The order of levels in a Coulomb potential with a 1/r³ core in three dimensions

(a) A particle in three dimensions has H = −∇² + V with V = 1/(2r³) − 4/r (ħ²/2m = 1). Let E(n, ℓ) be the level with n radial nodes and angular momentum ℓ ≥ 0. Place E(1, 0) among the nodeless levels E(0, ℓ).
(b) As in (a), with V = 1/r³ − 4/r.
(c) As in (a), with V = 9/r³ − 4/r.

Bounds are rounded outwards (lower ones down, upper ones up). Percentages come from the rounded numbers as printed.

(a) Sector ℓ = 0. Here ∇²ψ = ψ″ + 2ψ′/r, with weight r². The Kratzer potential V₀ = 3/(4r²) − 17/(4r) has levels eₙ = −289/(16(2n + 3)²). Since
  r³(V − V₀ + 2/75) = 2r³/75 + r²/4 − 3r/4 + 1/2 = (r − 5/4)²(2r/75 + 19/60) + 1/192 ≥ 0
min–max gives E(1, 0) ≥ −289/400 − 2/75 = −899/1200.

Take φ = r^(5/4) e^(−r) and the orthogonal χ = (r − 11/4)φ. Matrix elements are taken as (g, Hh) = ∫(g′h′ + Vgh). Averaging over the normalized φ², ⟨rⁿ⁺¹⟩/⟨rⁿ⟩ = (2n + 11)/4, so ⟨1/r³⟩ = 64/315, ⟨1/r²⟩ = 16/63, ⟨1/r⟩ = 4/9, ⟨r⟩ = 11/4 and ⟨r²⟩ = 143/16. Then
  (φ, Hφ) = ⟨1 − 13/(2r) + 25/(16r²) + 1/(2r³)⟩ = 1 − 26/9 + 25/63 + 32/315 = −146/105
  (φ, Hχ) = ⟨r − 41/4 + 331/(16r) − 243/(64r²) − 11/(8r³)⟩ = 11/4 − 41/4 + 331/36 − 27/28 − 88/315 = 142/315
  (χ, Hχ) = ⟨r² − 14r + 431/8 − 513/(8r) + 2321/(256r²) + 121/(32r³)⟩ = 143/16 − 77/2 + 431/8 − 57/2 + 2321/1008 + 242/315 = −67/60
  ‖χ‖² = ⟨r² − 11r/2 + 121/16⟩ = 143/16 − 121/8 + 121/16 = 11/8
The Ritz values solve (E + 146/105)(E + 134/165) = 161312/1091475, so E(0, 0) ≤ −424/385 − √((334/1155)² + 161312/1091475) < −1.582 and E(1, 0) ≤ −424/385 + √((334/1155)² + 161312/1091475) < −0.620.

Sector ℓ = 1, where ψ = rf(r) times a harmonic and the weight is r⁴. Take f = φ = √r·e^(−r), so that f′/φ = 1/(2r) − 1. Averaging over the normalized φ², ⟨rⁿ⁺¹⟩/⟨rⁿ⟩ = (n + 6)/2, so ⟨1/r³⟩ = 2/15, ⟨1/r²⟩ = 1/5 and ⟨1/r⟩ = 2/5. Then
  kinetic = ⟨1 − 1/r + 1/(4r²)⟩ = 1 − 2/5 + 1/20 = 13/20
  potential = ⟨−4/r + 1/(2r³)⟩ = −8/5 + 1/15 = −23/15
and E(0, 1) ≤ 13/20 − 23/15 = −53/60 < −0.883.

Sector ℓ = 2, where ψ = r²f(r) times a harmonic and the weight is r⁶. Here H ≥ inf U with U = V + div W − W² and div W = W′ + 6W/r. For W = 2/3,
  div W = 4/r and W² = 4/9
  U = 1/(2r³) − 4/9
  r³(U + 4/9) = 1/2 ≥ 0
so E(0, 2) ≥ −4/9 > −0.445.

So E(0, 1) < E(1, 0) < E(0, 2), with −0.750 ≤ E(1, 0) ≤ −0.620, a width of 12% of its numerical height above E(0, 0). Numerically (uncertified), E(1, 0) ≈ −0.6321, E(0, 0) ≈ −1.7119, E(0, 1) ≈ −0.8876 and E(0, 2) ≈ −0.4352.

(b) Sector ℓ = 0. Here ∇²ψ = ψ″ + 2ψ′/r, with weight r². The Kratzer potential V₀ = 65/(64r²) − 273/(64r) has levels eₙ = −74529/(256(8n + 13)²). Since
  r³(V − V₀) = 17r²/64 − 65r/64 + 1 = (17/64)(r − 65/34)² + 127/4352 ≥ 0
min–max gives E(1, 0) ≥ −169/256.

Take φ = r^(6/5) e^(−4r/5) and the orthogonal χ = (r − 27/8)φ. Averaging over the normalized φ², ⟨rⁿ⁺¹⟩/⟨rⁿ⟩ = (5n + 27)/8, so ⟨1/r³⟩ = 64/561, ⟨1/r²⟩ = 32/187, ⟨1/r⟩ = 4/11, ⟨r⟩ = 27/8 and ⟨r²⟩ = 27/2. Then
  (φ, Hφ) = ⟨16/25 − 148/(25r) + 36/(25r²) + 1/r³⟩ = 16/25 − 592/275 + 1152/4675 + 64/561 = −3232/2805
  (φ, Hχ) = ⟨16r/25 − 222/25 + 1131/(50r) − 193/(50r²) − 27/(8r³)⟩ = 54/25 − 222/25 + 2262/275 − 3088/4675 − 72/187 = 86/187
  (χ, Hχ) = ⟨16r²/25 − 296r/25 + 5749/100 − 33701/(400r) + 3861/(400r²) + 729/(64r³)⟩ = 216/25 − 999/25 + 5749/100 − 33701/1100 + 702/425 + 243/187 = −567/374
  ‖χ‖² = ⟨r² − 27r/4 + 729/64⟩ = 27/2 − 729/32 + 729/64 = 135/64
The Ritz values solve (E + 3232/2805)(E + 672/935) = 473344/4720815, so E(0, 0) ≤ −2624/2805 − √((608/2805)² + 473344/4720815) < −1.319 and E(1, 0) ≤ −2624/2805 + √((608/2805)² + 473344/4720815) < −0.551.

Sector ℓ = 1, where ψ = rf(r) times a harmonic and the weight is r⁴. Take f = φ = √r·e^(−r), so that f′/φ = 1/(2r) − 1. Averaging over the normalized φ², ⟨rⁿ⁺¹⟩/⟨rⁿ⟩ = (n + 6)/2, so ⟨1/r³⟩ = 2/15, ⟨1/r²⟩ = 1/5 and ⟨1/r⟩ = 2/5. Then
  kinetic = ⟨1 − 1/r + 1/(4r²)⟩ = 1 − 2/5 + 1/20 = 13/20
  potential = ⟨−4/r + 1/r³⟩ = −8/5 + 2/15 = −22/15
and E(0, 1) ≤ 13/20 − 22/15 = −49/60 < −0.816.

Sector ℓ = 2, where ψ = r²f(r) times a harmonic and the weight is r⁶. Here H ≥ inf U with U = V + div W − W² and div W = W′ + 6W/r. For W = 2/3,
  div W = 4/r and W² = 4/9
  U = 1/r³ − 4/9
  r³(U + 4/9) = 1 ≥ 0
so E(0, 2) ≥ −4/9 > −0.445.

So E(0, 1) < E(1, 0) < E(0, 2), with −0.661 ≤ E(1, 0) ≤ −0.551, a width of 13% of its numerical height above E(0, 0). Numerically (uncertified), E(1, 0) ≈ −0.5585, E(0, 0) ≈ −1.3957, E(0, 1) ≈ −0.8206 and E(0, 2) ≈ −0.4268.

(c) Sector ℓ = 0. Here ∇²ψ = ψ″ + 2ψ′/r, with weight r². Let ξ = P exp(−∫W dr) have one node. States that vanish at ξ's node form a subspace of codimension one, on which Barta's argument works on each side, so E(1, 0) ≥ inf U with U = Hξ/ξ = V + div W − W² + (2WP′ − ∇²P)/P and div W = W′ + 2W/r. W is chosen to cancel the pole, and primes mean d/dr. Take P = r − 9/2 and W = 5/8 − 29/(16r). Then
  2WP′ − ∇²P = 5/4 − 45/(8r) = (5/(4r))(r − 9/2)
  V + div W − W² = −25/64 − 31/(64r) − 1305/(256r²) + 9/r³
  U = −25/64 + 49/(64r) − 1305/(256r²) + 9/r³
  r³(U + 25/64) = 49r²/64 − 1305r/256 + 9 = (49/64)(r − 10/3)² + 5r/768 + 71/144 ≥ 0
so E(1, 0) ≥ −25/64 > −0.391.

Take φ = r^(7/3) e^(−2r/3) and the orthogonal χ = (r − 23/4)φ. Averaging over the normalized φ², ⟨rⁿ⁺¹⟩/⟨rⁿ⟩ = (3n + 23)/4, so ⟨1/r³⟩ = 8/595, ⟨1/r²⟩ = 4/85, ⟨1/r⟩ = 1/5, ⟨r⟩ = 23/4 and ⟨r²⟩ = 299/8. Then
  (φ, Hφ) = ⟨4/9 − 64/(9r) + 49/(9r²) + 9/r³⟩ = 4/9 − 64/45 + 196/765 + 72/595 = −1072/1785
  (φ, Hχ) = ⟨4r/9 − 31/3 + 146/(3r) − 803/(36r²) − 207/(4r³)⟩ = 23/9 − 31/3 + 146/15 − 803/765 − 414/595 = 25/119
  (χ, Hχ) = ⟨4r²/9 − 122r/9 + 461/4 − 2840/(9r) + 11017/(144r²) + 4761/(16r³)⟩ = 299/18 − 1403/18 + 461/4 − 568/9 + 11017/3060 + 4761/1190 = −948/595
  ‖χ‖² = ⟨r² − 23r/2 + 529/16⟩ = 299/8 − 529/8 + 529/16 = 69/16
The Ritz values solve (E + 1072/1785)(E + 5056/13685) = 10000/977109, so E(0, 0) ≤ −19912/41055 − √((4744/41055)² + 10000/977109) < −0.638 and E(1, 0) ≤ −19912/41055 + √((4744/41055)² + 10000/977109) < −0.331.

Sector ℓ = 1, where ψ = rf(r) times a harmonic and the weight is r⁴. Take f = φ = r^(5/2) e^(−r), so that f′/φ = 5/(2r) − 1. Averaging over the normalized φ², ⟨rⁿ⁺¹⟩/⟨rⁿ⟩ = (n + 10)/2, so ⟨1/r³⟩ = 1/63, ⟨1/r²⟩ = 1/18 and ⟨1/r⟩ = 2/9. Then
  kinetic = ⟨1 − 5/r + 25/(4r²)⟩ = 1 − 10/9 + 25/72 = 17/72
  potential = ⟨−4/r + 9/r³⟩ = −8/9 + 1/7 = −47/63
and E(0, 1) ≤ 17/72 − 47/63 = −257/504 < −0.509.

Sector ℓ = 3, where ψ = r³f(r) times a harmonic and the weight is r⁸. Here H ≥ inf U with U = V + div W − W² and div W = W′ + 8W/r. For W = 1/2,
  div W = 4/r and W² = 1/4
  U = 9/r³ − 1/4
  r³(U + 1/4) = 9 ≥ 0
so E(0, 3) ≥ −1/4 = −0.25.

So E(0, 1) < E(1, 0) < E(0, 3), with −0.391 ≤ E(1, 0) ≤ −0.331, a width of 19% of its numerical height above E(0, 0). These bounds don't place E(0, 2). Numerically (uncertified), E(1, 0) ≈ −0.3348, E(0, 0) ≈ −0.6462, E(0, 1) ≈ −0.5135, E(0, 2) ≈ −0.3499 and E(0, 3) ≈ −0.2287.